Glauber dynamics of the Ising model with mixed couplings on the three-leg tube

Every site of the three-leg tube (each site has 2 leg bonds and 2 rung bonds) has a spin + or −. A configuration's weight has a factor 10/9 per leg bond with equal spins and 1/6 per rung bond with equal spins. At rate 1 each site is redrawn given the rest. Bound the generator's least nonzero decay rate Δ, for all large periodic systems whose length is a multiple of 6 cells.

All bounds and ranges are rounded outwards (lower limits down, upper ones up). The percentage width comes from the printed bounds.

Dobrushin's bound. A one-site difference between two coupled copies heals at rate 1. It spreads to a neighbour no faster than its influence, the total variation by which it changes that neighbour's law. So Δ ≥ 1 − Σ influence. Throughout, outside neighbours are treated as independent, even if shared or adjacent, which only adds cases. A site's law, as one neighbour (the partner) changes, with one row for each value of its odds:
other neighbours | odds +:− without the partner | P(+) if the partner is +, − | influence (decimals rounded up)
leg bond:
leg +, rung ++ | 5:162 | 25/754, 1/37 | 171/27898
leg +, rung +− | 10:9 | 100/181, 1/2 | 19/362
leg +, rung −− | 40:1 | 400/409, 36/37 | 76/15133
leg −, rung ++ | 1:40 | 1/37, 9/409 | 76/15133
leg −, rung +− | 9:10 | 1/2, 81/181 | 19/362
leg −, rung −− | 162:5 | 36/37, 729/754 | 171/27898
rung bond:
leg ++, rung + | 50:243 | 25/754, 100/181 | 0.5194
leg ++, rung − | 200:27 | 100/181, 400/409 | 0.4256
leg +−, rung + | 1:6 | 1/37, 1/2 | 35/74
leg +−, rung − | 6:1 | 1/2, 36/37 | 35/74
leg −−, rung + | 27:200 | 9/409, 81/181 | 0.4256
leg −−, rung − | 243:50 | 81/181, 729/754 | 0.5194
With the largest influences rounded up, 1 − (2·19/362 + 2·0.5194) is about −0.14, so it fails.

Pairs. Minus the generator is a sum H of projectors hₓ = 1 − (conditional average over site x), which commute unless adjacent, so H² ≥ H + Σ{h,h′} over bonds. Also {h,h′} ≥ −c(h + h′), with c the two sites' maximal correlation given the rest. The largest distinct values:
bond | their odds without each other | joint weights | c²
leg | 10:9, 10:9 | [[100,81], [81,81]] | 1539²/(181·162·181·162) = 361/131044
rung | 50:243, 50:243 | [[2500,72900], [72900,59049]] | 0.2697
So the largest c on each bond equals the largest influence, and this gains nothing on Dobrushin.

Clusters. A semidefinite program shares the products in H² among the bonds and the connected sets of k sites, so that each set's Σb{h,h′} + Σah is ≥ 0 for every boundary. Then Δ ≥ 1 − Σa, summed over the sets that contain a site.
k | shapes | boundary cases | Δ ≥ (each a constant) | Δ ≥ (each a depends on the neighbours) | unknowns in the latter | seconds
2 | 2 | 42 | fails (≈ −0.14) | fails (≈ −0.048) | 24 | 0.03
3 | 3 | 259 | 0.429 | 0.435 | 100 | 0.5
4 | 7 | 1645 | 0.443 | 0.4483 | 273 | 16
Without the positive products of non-neighbours, k = 4 gives 0.436.

Upper bound. Δ ≤ ⟨H²⟩/⟨H⟩ for any test function. Take Σεₓuₓ, with u = 1, −1 on +, − and ε having phases in multiples of π/3 whose differences have mean cosine 1 on leg bonds and −1/2 on rung bonds (averaging over the pattern's symmetric images gives every such bond that mean). With dₓ = hₓuₓ, the ratio is 1 + 2Σ_bonds Re(ε*ε′)⟨dd′⟩/Σ_sites |ε|²⟨d²⟩. Each average lies between its extremes over all boundary conditions of a surrounding patch:
patch | ⟨d²⟩ | ⟨dd′⟩ leg | ⟨dd′⟩ rung | Δ ≤
8 sites (0.02 s) | 0.689 to 0.694 | −0.0255 to −0.0251 | 0.3248 to 0.3257 | 0.460
10 sites (0.03 s) | 0.69232 to 0.69242 | −0.0254 to −0.0252 | 0.32515 to 0.3252 | 0.4577
14 sites (0.05 s) | 0.69237 to 0.69239 | −0.025344 to −0.025342 | 0.325176 to 0.32518 | 0.4572
20 sites (0.7 s) | 0.692384 to 0.692385 | −0.025344 to −0.025343 | 0.325178 to 0.325179 | 0.4572
Per cell, the last is 1 + (−6·0.025343 − 3·0.325178)/(3·0.692385). So 0.4483 ≤ Δ ≤ 0.4572, a width of 1.9% of the upper bound.